Four strictly correlated electrons in a dot of 14 squares

In the continuous plane, the density ρ is constant on unit squares, listed with their lowest corners: A (1,0) 0.3, B (2,0) 0.2, C (0,1) 0.3, D (1,1) 0.7, E (2,1) 0.3, F (0,2) 0.2, G (1,2) 0.3, H (2,2) 0.2, J (3,2) 0.1, K (0,3) 0.2, L (1,3) 0.2, M (2,3) 0.1, P (3,3) 0.1, Q (0,4) 0.8. Pairs at distance d repel with w = 1/d. V is the least mean repulsion of any plan, a joint distribution of the 4 positions with density ρ.

Bounds on V are rounded outwards (lower ones down, upper ones up). Gaps come from the printed numbers.

With ∫rρ = (5.7, 9.9) and ∫r²ρ ≈ 43.47, the mean d² of a pair is at most (2/3)(43.47 − 130.5/4) = 7.23, which would need a fixed centre of mass. As w is falling and convex in d², V ≥ 2.231.

A plan on cell centres becomes a continuous one, with the same distances, when all particles slide together across their cells. This one gives V ≤ 2.895:
probability | cells | d² | repulsion, rounded
0.1 | ADHQ | 1, 5, 17, 2, 10, 8 | 1.0000 + 0.4472 + 0.2425 + 0.7071 + 0.3162 + 0.3536 = 3.0666
0.1 | ADKM | 1, 10, 10, 5, 5, 4 | 1.0000 + 0.3162 + 0.3162 + 0.4472 + 0.4472 + 0.5000 = 3.0268
0.1 | ADKP | 1, 10, 13, 5, 8, 9 | 1.0000 + 0.3162 + 0.2774 + 0.4472 + 0.3536 + 0.3333 = 2.7277
0.2 | BDLQ | 2, 10, 20, 4, 10, 2 | 0.7071 + 0.3162 + 0.2236 + 0.5000 + 0.3162 + 0.7071 = 2.7702
0.3 | CEGQ | 4, 2, 9, 2, 13, 5 | 0.5000 + 0.7071 + 0.3333 + 0.7071 + 0.2774 + 0.4472 = 2.9721
0.1 | DFHQ | 2, 2, 10, 4, 4, 8 | 0.7071 + 0.7071 + 0.3162 + 0.5000 + 0.5000 + 0.3536 = 3.0840
0.1 | DFJQ | 2, 5, 10, 9, 4, 13 | 0.7071 + 0.4472 + 0.3162 + 0.3333 + 0.5000 + 0.2774 = 2.5812

For a lower bound, take any plan and round each coordinate up or down at random, independently and without bias, to a mesh of spacing h. That adds a variance of h²/6 on average, so if w″ ≤ κ the repulsion rises by at most κh²/6 for each pair and axis, or 2κh² in all. Lowering 1/d to (3c² − d²)/(2c³) for d < c makes κ = 2/c³. Whatever the plan, each cell's weight goes equally to its corners, giving node occupations m. So for any potential u on the nodes, the rounded plan costs at least the mesh bound, Σmu + min(repulsion − Σu), minimized over all their configurations. For h = 1 and c = 2.3, with an optimal u rounded:
y = 0, x = 1, 2, 3: m = 0.075, 0.125, 0.05; u = 0.217, 0.248, 0.118
y = 1, x = 0, 1, 2, 3: m = 0.075, 0.325, 0.375, 0.125; u = 0.335, 0.548, 0.558, 0.343
y = 2, x = 0, 1, 2, 3, 4: m = 0.125, 0.375, 0.375, 0.15, 0.025; u = 0.491, 0.724, 0.72, 0.471, 0.128
y = 3, x = 0, 1, 2, 3, 4: m = 0.1, 0.225, 0.2, 0.125, 0.05; u = 0.493, 0.714, 0.66, 0.401, 0.114
y = 4, x = 0, 1, 2, 3, 4: m = 0.25, 0.3, 0.075, 0.05, 0.025; u = 0.372, 0.507, 0.424, 0.204, 0
y = 5, x = 0, 1: m = 0.2, 0.2; u = 0.134, 0.206
Rounded down, Σmu is 1.9381 and the minimum is 0.4383, with particles at (2, 1), (1, 2), (4, 3) and (0, 4).

Finer meshes, with upper bounds from sliding plans across cells of side h (the best of which stands for V in gap/V), give
h | nodes | c | mesh bound | 2κh², rounded up | V ≥ | V ≤ | gap/V | time
1 | 24 | 2.3 | 2.376 | 0.329 | 2.047 | 2.895 | 32% | 0.07 s
1/2 | 75 | 1.9 | 2.532 | 0.146 | 2.386 | 2.692 | 11% | 1 s
1/3 | 154 | 1.8 | 2.567 | 0.077 | 2.490 | 2.666 | 6.6% | 17 s

Averages over the finest plan (uncertified):
one electron in | the others' centre | nearest neighbour
A, around (1.5, 0.5) | (1.5, 3.0) | 1.6
B, around (2.5, 0.5) | (1.1, 2.8) | 1.7
C, around (0.5, 1.5) | (1.6, 2.8) | 1.6
D, around (1.5, 1.5) | (1.4, 2.8) | 1.5
E, around (2.5, 1.5) | (0.9, 3.0) | 1.5
F, around (0.5, 2.5) | (1.6, 2.6) | 1.7
G, around (1.5, 2.5) | (1.5, 2.4) | 1.5
H, around (2.5, 2.5) | (1.0, 2.5) | 1.6
J, around (3.5, 2.5) | (1.1, 2.4) | 2.1
K, around (0.5, 3.5) | (1.9, 2.0) | 2.0
L, around (1.5, 3.5) | (1.3, 2.2) | 1.9
M, around (2.5, 3.5) | (1.1, 2.1) | 2.1
P, around (3.5, 3.5) | (1.1, 2.2) | 2.5
Q, around (0.5, 4.5) | (1.7, 1.9) | 2.1